The one-dimensional exponential model of H₂

Two electrons on a continuous line repel by w(r) = exp(−r/3), in atomic units. Fixed nuclei of charges 1 and 1 at x = −2 and 2 attract each with v(x) = −exp(−|x + 2|/3) − exp(−|x − 2|/3). E is the lowest singlet, and E′ the second singlet. Nuclear repulsion is not included.

Bounds, including those on v and orbital energies, are rounded outwards (lower ones down, upper ones up). Gaps come from the printed numbers.

Cutting the line at ±15 with Neumann conditions can only lower E, and v ≥ −0.017 outside. With one or two electrons out there, their repulsion dropped and the rest bounded as below, the energy is at least −1.030 − 0.017 = −1.047 or −2 × 0.017 = −0.034. So a lower bound for |x| < 15 holds on the whole line, up to −1.047.

At the nuclei, v(2) = −exp(−4/3) − 1 = −1.264. Inside the cuts, orbitals 1 to 4 have energies of at least −1.030, −0.858, −0.545, −0.346. Dropping w gives E ≥ −2 × 1.030 = −2.060.

A preliminary trial state gives E ≤ −1.6. Bazley's inequality w ≥ P[P(w + c)⁻¹P]⁻¹P − c holds for any projection P and shift c > 0. If P keeps the orbital products with energy under the cutoff −1.6 + c, all others stay at or above −1.6, and a finite matrix gives the bound. For the orbitals (1,1) alone, ⟨w⟩ ≈ 0.583 would become 1/2.016 − 0.02 ≈ 0.476 at c = 0.02. The cutoff −1.58 keeps (1,1), (1,2) and (2,2), where 1/(w + 0.02) ≈ [[2.016, 0, −0.819], [0, 1.648, 0], [−0.819, 0, 2.897]]. From unrounded entries and orbital energies, H becomes [[−1.519, 0, 0.158], [0, −1.300, 0], [0.158, 0, −1.344]], which gives −1.613. The best trial state's main configurations in the first eight orbitals have these uncertified weights.
orbitals | energy | in that matrix's lowest state | in the best trial state
(1,1) | −2 × 1.030 = −2.060 | 0.7412 | 0.6846
(2,2) | −2 × 0.858 = −1.716 | 0.2588 | 0.2187
(1,3) | −1.030 − 0.545 = −1.575 | left out | 0.0955
(2,4) | −0.858 − 0.346 = −1.204 | left out | 0.0010
all others | – | under 0.0005 | 0.0002

Rayleigh–Ritz with walls at ±15 gives upper bounds, and gaps are relative to w's effect, 0.451.
c | cutoff | Neumann states | lower | upper | gap | time
0.02 | −1.58 | 3 | −1.613 | −1.555 | 13% | 20 ms
0.5 | −1.1 | 9 | −1.60918 | −1.60888 | 0.067% | 30 ms
1 | −0.6 | 27 | −1.60911 | −1.60899 | 0.027% | 30 ms
2 | 0.4 | 98 | −1.609067 | −1.609018 | 0.011% | 40 ms
5 | 3.4 | 324 | −1.609049 | −1.609037 | 0.0027% | 0.11 s
So −1.609049 ≤ E ≤ −1.609037. Removing one electron leaves H₂⁺ in [−1.02976, −1.02975], costing 0.579277 to 0.579299.

The same method encloses the other state.
state | bound without w (inside the cuts) | main orbitals and weight | lower | upper | minus E
second singlet | −1.888 | (1,2), 67% | −1.3227276 | −1.3227231 | [0.2863094, 0.2863259]

Moving the two nuclei gives:
distance | nuclear repulsion | that plus E | E′ − E
3 | w(3) = 0.3679 | [−1.37573, −1.37571] | [0.30440, 0.30445]
3.5 | w(3.5) = 0.3114 | [−1.35840, −1.35839] | [0.29042, 0.29047]
4 | w(4) = 0.2635971 | [−1.345452, −1.345439] | [0.2863094, 0.2863259]
4.5 | w(4.5) = 0.2231 | [−1.33717, −1.33715] | [0.28961, 0.28966]
5.5 | w(5.5) = 0.1599 | [−1.32997, −1.32996] | [0.30632, 0.30635]
The total rises at each step outwards.